5-state Potts model on the triangular lattice, with J₁, J₂ and J₃

The infinite triangular lattice consists of the integer points (x, y), with metric R² = x² + xy + y². Each site has one of 5 colours s, and H = Σ J δ(sᵢ, sⱼ), counting each pair once, with couplings labelled by symmetry class.

class | R² | example | pairs per site
1 | 1 | (0,0) to (1,0) | 3
2 | 3 | (0,0) to (1,1) | 3
3 | 4 | (0,0) to (2,0) | 3

Bound the ground-state energy per site, E₀, for (J₁, J₂, J₃) = (−5, 2, 1), (3, 2, 1), (−6, 1, 1) and (6, 3, 1).

With spatial averages P = ⟨δ(sᵢ, sⱼ)⟩, the energy per site is E = 3J₁P₁ + 3J₂P₂ + 3J₃P₃. An inequality that holds in every state of a small cluster can be averaged over all the cluster's symmetry images. That makes it a linear constraint on these moments in any configuration, periodic or not. Below, a, b, c, … are the values on a cluster's sites, in order, and brackets give the classes of their pairs. Each step adds a constraint that the last optimum violates, and minimizes E again. The steps were picked from a wider search, with the final certificate known.

For (−5, 2, 1), E = −15P₁ + 6P₂ + 3P₃. Term by term, E ≥ −15 at the moments (P₁, P₂, P₃) = (1, 0, 0).
On the triangle a (0,0), b (1,0), c (1,1) [ab, bc in class 1; ac in 2], weights 1, −1, 1 give ⟨Σ N²⟩ = 3 − 4P₁ + 2P₂ ≥ 1, or L₁ = 1 − 2P₁ + P₂ ≥ 0. Here N is the total weight of the sites of one colour, and 5 integers with a given sum have the least Σ N² when as equal as possible. It was −1 at the last optimum; now linear programming gives E ≥ −9 at (1, 1, 0).
On the straight row a (0,0), b (1,0), c (2,0) [ab, bc in 1; ac in 3], weights 1, −1, 1 give ⟨Σ N²⟩ = 3 − 4P₁ + 2P₃ ≥ 1, or L₂ = 1 − 2P₁ + P₃ ≥ 0. It was −1; now E ≥ −15/2 at (1/2, 0, 0).
On the centred triangle a (1,−1), b (−1,0), c (0,0), d (0,1) [ac, bc, cd in 1; ab, ad, bd in 2], weights 1, 1, −1, 1 give ⟨Σ N²⟩ = 4 − 6P₁ + 6P₂ ≥ 1+1, or L₃ = 1 − 3P₁ + 3P₂ ≥ 0. It was −1/2; now E ≥ −7 at (2/3, 1/3, 1/3).
The certificate is E + 7 = 3L₁ + 3L₂ + L₃, in which no term is negative. From above, a search of periodic cells suggests colour 1 where y ≡ 0, 1 mod 4; otherwise colour 2 (4-site cell). Per cell 8 of 12, 4 of 12 and 4 of 12 pairs are alike, which matches the optimum, so E₀ = −7.
Relative to the ordering energy (a uniformly random configuration’s energy minus this one’s), −6/5 + 7 = 29/5, the gap went 138%, 34%, 8.6%, 0, and dropping one constraint reopens it to 17% (L₁), 34% (L₂) or 8.6% (L₃). For general couplings the multipliers are −3J₁ − 3J₂ − 6J₃ on L₁, 3J₃ on L₂ and J₁ + 2J₂ + 2J₃ on L₃. Varying J₃ alone, the proof holds for 1/2 ≤ J₃ ≤ 3/2. Below 1/2 the structure is beaten by colour 1 everywhere, with moments (1, 1, 1).

For (3, 2, 1), E = 9P₁ + 6P₂ + 3P₃. With L₁ to L₃, E ≥ 0 at (0, 0, 0).
On the regular hexagon a (1,0), b (2,0), c (0,1), d (2,1), e (0,2), f (1,2) [ab, ac, bd, ce, df, ef in 1; ad, ae, bc, bf, cf, de in 2; af, be, cd in 3], unit weights give ⟨Σ N²⟩ = 6 + 12P₁ + 12P₂ + 6P₃ ≥ 4+1+1+1+1, or L₄ = −1 + 6P₁ + 6P₂ + 3P₃ ≥ 0. It was −1; now E ≥ 1 at (0, 0, 1/3).
On a (1,−1), b (0,0), c (1,0), d (2,0), e (0,1), f (1,1) [ab, ac, bc, be, cd, ce, cf, df, ef in 1; ad, ae, bf, de in 2; af, bd in 3], unit weights give ⟨Σ N²⟩ = 6 + 18P₁ + 8P₂ + 4P₃ ≥ 4+1+1+1+1, or L₅ = −1 + 9P₁ + 4P₂ + 2P₃ ≥ 0. It was −1/3; now E ≥ 6/5 at (1/15, 0, 1/5).
On the centred hexagon a (1,0), b (2,0), c (0,1), d (1,1), e (2,1), f (0,2), g (1,2) [ab, ac, ad, bd, be, cd, cf, de, df, dg, eg, fg in 1; ae, af, bc, bg, cg, ef in 2; ag, bf, ce in 3], unit weights give ⟨Σ N²⟩ = 7 + 24P₁ + 12P₂ + 6P₃ ≥ 4+4+1+1+1, or L₆ = −2 + 12P₁ + 6P₂ + 3P₃ ≥ 0. It was −3/5; now E ≥ 3/2 at (1/6, 0, 0).
The certificate is E − 3/2 = (3/4)L₆ + (3/2)P₂ + (3/4)P₃. Take colour 1 where 2x − y ≡ 0, 3 mod 10; colour 2 for 1, 8; colour 3 for 6, 9; colour 4 for 2, 5; otherwise colour 5 (10-site cell). Per cell 5 of 30, 0 of 30 and 0 of 30 pairs are alike, which matches the optimum, so E₀ = 3/2.
Relative to the ordering energy, 18/5 − 3/2 = 21/10, the gap went 71%, 24%, 14%, 0, and dropping one constraint reopens it to 14% (L₆). The simpler choice of colour 1 where x − y ≡ 0 mod 5; colour 2 for 3; colour 3 for 1; colour 4 for 4; otherwise colour 5 (5-site cell) has moments (0, 1/3, 0), so the certificate's nonzero term is P₂ = 1/3, and it lies (3/2)·(1/3) = 1/2 above the lower bound.

For (−6, 1, 1), E = −18P₁ + 3P₂ + 3P₃. With L₁ to L₆, E ≥ −12 at (1, 1, 1).
The certificate is E + 12 = 3L₁ + 3L₂ + 6(1 − P₁). Take colour 1 everywhere. Per cell 3 of 3, 3 of 3 and 3 of 3 pairs are alike, which matches the optimum, so E₀ = −12.
Relative to the ordering energy, −12/5 + 12 = 48/5, dropping one constraint reopens the gap to 10% (L₁) or 31% (L₂). As P₃ = 1 + L₂ − 2(1 − P₁), and P₃ ≤ 1 always, any configuration within ε of E₀ has 1 − (1/3)ε ≤ P₃ ≤ 1.

For (6, 3, 1), E = 18P₁ + 9P₂ + 3P₃. With L₁ to L₆, E ≥ 2 at (0, 0, 2/3).
The certificate is E − 2 = L₆ + 6P₁ + 3P₂. Take colour 1 at (0,0), (1,3); colour 2 at (1,1), (0,4); colour 3 at (1,−1), (0,2); colour 4 at (1,0), (1,2), (1,4); otherwise colour 5, with periods (2,0), (−2,6) (12-site cell). Per cell 0 of 36, 0 of 36 and 24 of 36 pairs are alike, which matches the optimum, so E₀ = 2.
Relative to the ordering energy, 6 − 2 = 4, dropping one constraint reopens the gap to 13% (L₆). For general couplings the multipliers are J₃ on L₆, 3J₁ − 12J₃ on P₁ and 3J₂ − 6J₃ on P₂. Varying J₂ alone, the proof holds for J₂ ≥ 2. Below 2 the structure is beaten by colour 1 where x − y ≡ 0 mod 5; colour 2 for 3; colour 3 for 1; colour 4 for 4; otherwise colour 5 (5-site cell), with moments (0, 1/3, 0).

The searches whose results were kept took 0.03 s, with candidate clusters and inequalities already listed.